Moment hierarchy for the spin-1/2 Heisenberg model on the triakis triangular lattice, J = (1, 1)

Spins 1/2 sit on the infinite triakis triangular lattice (the dual of the tiling 3.12²). Its 2D cell has three sites (A, B1, B2), and A(1,0) is A shifted by (1,0) cells. Each cell's nine bonds form two symmetry classes:
class 1, J₁ = 1: A–A(1,0), A–A(0,1), A–A(1,−1) (making a connected net)
class 2, J₂ = 1: A–B1, A–B1(1,0), A–B1(0,1), A–B2, A–B2(−1,0), A–B2(0,−1) (making a connected net)
H = Σ J Sᵢ·Sⱼ counts each bond once, with ħ = 1. Bound the ground-state energy per site, e.

Bounds and proved ranges are rounded outwards (lower ends down, upper ends up), and a tiny safety margin can shift even round values. Gaps and percentages come from the printed numbers.

Let c₁, c₂ be the means of ⟨S·S⟩ over each class. Then e = c₁ + 2c₂. Squares give a first bound. Their four-spin terms cancel by S×S = iS, and an unbonded pair is given its extreme S·S.
Let S be A's spin, and L₁ the sum over A(1,0), A(−1,0), A(0,1), A(0,−1), A(1,−1), A(−1,1) and L₂ the sum over B1, B1(1,0), B1(0,1), B2, B2(−1,0), B2(0,−1). For U = −5S − 0.4 L₁ − 0.5 L₂ + iS×(0.8 L₁ + L₂) and V = 2.5 + S·(0.8 L₁ + L₂),
  0 ≤ U†·U + V² = 25 + 14.72 S·L₁ + 18S·L₂ + 0.64 L₁² + 1.6 L₁·L₂ + L₂².
On average S·L₁ = 6c₁, S·L₂ = 6c₂, L₁² ≤ 9 + 12c₁, L₁·L₂ ≤ 6 + 12c₂ and L₂² ≤ 12, so 96c₁ + 127.2 c₂ ≥ −52.36.
Let S be B1's spin, and L₂ the sum over A, A(−1,0), A(0,−1). For U = −1.7 S − 0.5 L₂ + iS×L₂ and V = 0.9 + S·L₂,
  0 ≤ U†·U + V² = 2.9775 + 4.9 S·L₂ + L₂².
On average S·L₂ = 3c₂ and L₂² = 2.25 + 6c₁, so 6c₁ + 14.7 c₂ ≥ −5.2275.
Multiplying by 0.004167 and 0.1 and adding gives e ≥ −0.74094 + R, with the remainder R = −0.00004 c₁ − 0.00005 c₂ (rounded away from zero). Since c₁ ≤ 1/4 and c₂ ≤ 1/4, R ≥ −0.00003. So e ≥ −0.7410.

Any state bounds e from above. These repeat a unit along the given cell vectors, perhaps with commuting or disjoint gates on top, so that interval arithmetic can evaluate them on the infinite lattice.
optimized unit | repeated by | e ≤
six unentangled spins | (1,0) (1,−2) | −0.2916
six spins with 18 commuting gates exp(−iθSᶻSᶻ), one a bond, in local axes | (1,0) (1,−2) | −0.4480
one 15-site cluster | (2,−3) (1,1) | −0.4521
one 16-site and two 1-site clusters joined by three 4-site gates | (2,−2) (1,2) | −0.4762

The matrix ⟨P†Q⟩ over any list of operators is positive semidefinite in every state. A ground state averaged over symmetries keeps its energy, so entries can be equated under translations and 12 point operations, and many vanish or coincide by spin symmetries and time reversal. Optimizing over the remaining entries, or moments, is a semidefinite program, whose dual certificate is verified in interval arithmetic. Lists are centred on A and B1, with 1 included, and reach is the sum of an operator's sites' distances from the centre, in bonds. For example, with A, A(1,0), B1 as sites 0 to 2, the matrix's real part, summed over components, includes
P \ Q | S₀ | S₁ | S₂ | iS₀×S₁ | iS₀×S₂
S₀ | 3/4 | c₁ | c₂ | −c₁ | −c₂
S₁ | c₁ | 3/4 | ⟨S₁·S₂⟩ | c₁ | 0
S₂ | c₂ | ⟨S₁·S₂⟩ | 3/4 | 0 | c₂
iS₀×S₁ | −c₁ | c₁ | 0 | 3/8 − (1/2)c₁ | (1/2)⟨S₁·S₂⟩
iS₀×S₂ | −c₂ | 0 | c₂ | (1/2)⟨S₁·S₂⟩ | 3/8 − (1/2)c₂

rung | operators added (how many at each centre) | moments | e ≥ | relative gap to −0.4762 | uncertified c₁, c₂ | seconds
1 | Sᵢ to reach 1 (13+4) | 9 | −0.8751 | 84% | 0.12, −0.50 | <0.1
2 | Sᵢ to reach 3 (91+64) | 65 | −0.8751 | 84% | 0.12, −0.50 | <0.1
3 | Sᵢ·Sⱼ on bonds to reach 4 (114+63) | 217 | −0.7077 | 49% | −0.04, −0.33 | 0.3
4 | Sᵢ×Sⱼ on bonds to reach 3 (72+33) | 383 | −0.5573 | 17% | 0.02, −0.29 | 0.7
5 | rank-2 SᵢSⱼ on bonds to reach 3 (72+33) | 383 | −0.5573 | 17% | 0.02, −0.29 | 0.8
6 | products of spins two steps apart to reach 2 (234+63) | 1273 | −0.5223 | 9.7% | 0.04, −0.28 | 3
7 | Sᵢ to reach 4 (157+121); Sᵢ·Sⱼ on bonds to reach 7 (354+261); rank-2 SᵢSⱼ on bonds to reach 4 (114+63); three-spin products to reach 2 (264+12) | 4454 | −0.5138 | 7.9% | 0.03, −0.27 | 32
Rank 2 is the symmetric traceless part of the tensor product, and pairs two steps apart get all three products. Three-spin products live on connected triples, as Sᵢ(Sⱼ·Sₖ) and Sᵢ·(Sⱼ×Sₖ). The levels of a six-arm star require 6c₂ ≥ −2, but rungs 1 and 2 have −3.00 and −3.00. Rung 3 has −1.98.

Starting from rung 6's −0.5223, each group of operators is either dropped or extended by one shell, and the extensions' gains were used to choose rung 7:
operators | e ≥ if dropped | next reach (how many) | moments | e ≥ if extended
Sᵢ | −0.5231 | 4 (157+121) | 1319 | −0.5221
Sᵢ·Sⱼ on bonds | −0.5223 | 5 (186+120) | 1635 | −0.5223
Sᵢ×Sⱼ on bonds | −0.5229 | 4 (114+63) | 1706 | −0.5223
rank-2 SᵢSⱼ on bonds | −0.5223 | 4 (114+63) | 1706 | −0.5223
products of spins two steps apart | −0.5573 | not run | – | –
three-spin products | absent | 2 (264+12) | 1831 | −0.5141
Dropping products of spins two steps apart costs most, 0.035 or 76% of that rung's gap. Of the extensions that were run, that of three-spin products gains most, 0.0082 or 18% of that rung's gap. Adding Sᵢ·Sⱼ on bonds gained 0.1674 at first, but none of that is lost by dropping them now.

Rung 7 raises the −0.7410 worked out above to −0.5138, with a separate certificate that isn't printed. So −0.5138 ≤ e ≤ −0.4762, which is 0.1846 to 0.2222 below the unentangled state's −0.2916. Minimizing and maximizing a mean under rung 6 and e ≤ −0.4762 bounds it too.
symmetry-averaged mean | rung 7, uncertified | best trial state | proved range
c₁ | 0.027 | 0.098 | −0.104 to 0.171
c₂ | −0.270 | −0.287 | −0.324 to −0.186
S·S on A–B1(1,1) (2 steps) | −0.022 | not run | −0.188 to 0.156
S·S on A–B1(−1,0) (2 steps) | −0.025 | not run | −0.189 to 0.121
S·S on A–B1(2,1) (3 steps) | −0.031 | not run | −0.246 to 0.211
S·S on A–B1(−1,−1) (3 steps) | −0.059 | not run | ≥ −0.340
S·S on A–B1(2,2) (4 steps) | −0.065 | not run | not run

At other values of J₂, rung 6 and a state with commuting gates, its repeating unit and angles chosen afresh for each row, give these bounds, beside the rung's uncertified means:
J₂ | e ≥ | e ≤ | relative gap | c₁ | c₂ | S·S on A–B1(1,1)
0.25 | −0.2275 | −0.1857 | 23% | −0.18 | −0.09 | 0.09
0.5 | −0.2916 | −0.2426 | 20% | −0.13 | −0.16 | 0.09
0.75 | −0.3921 | −0.3176 | 23% | −0.04 | −0.24 | −0.004
1.25 | −0.6679 | −0.5982 | 12% | 0.08 | −0.30 | −0.09
1.5 | −0.8205 | −0.7504 | 9.3% | 0.11 | −0.31 | −0.11
2 | −1.1344 | −1.0578 | 7.2% | 0.13 | −0.32 | −0.13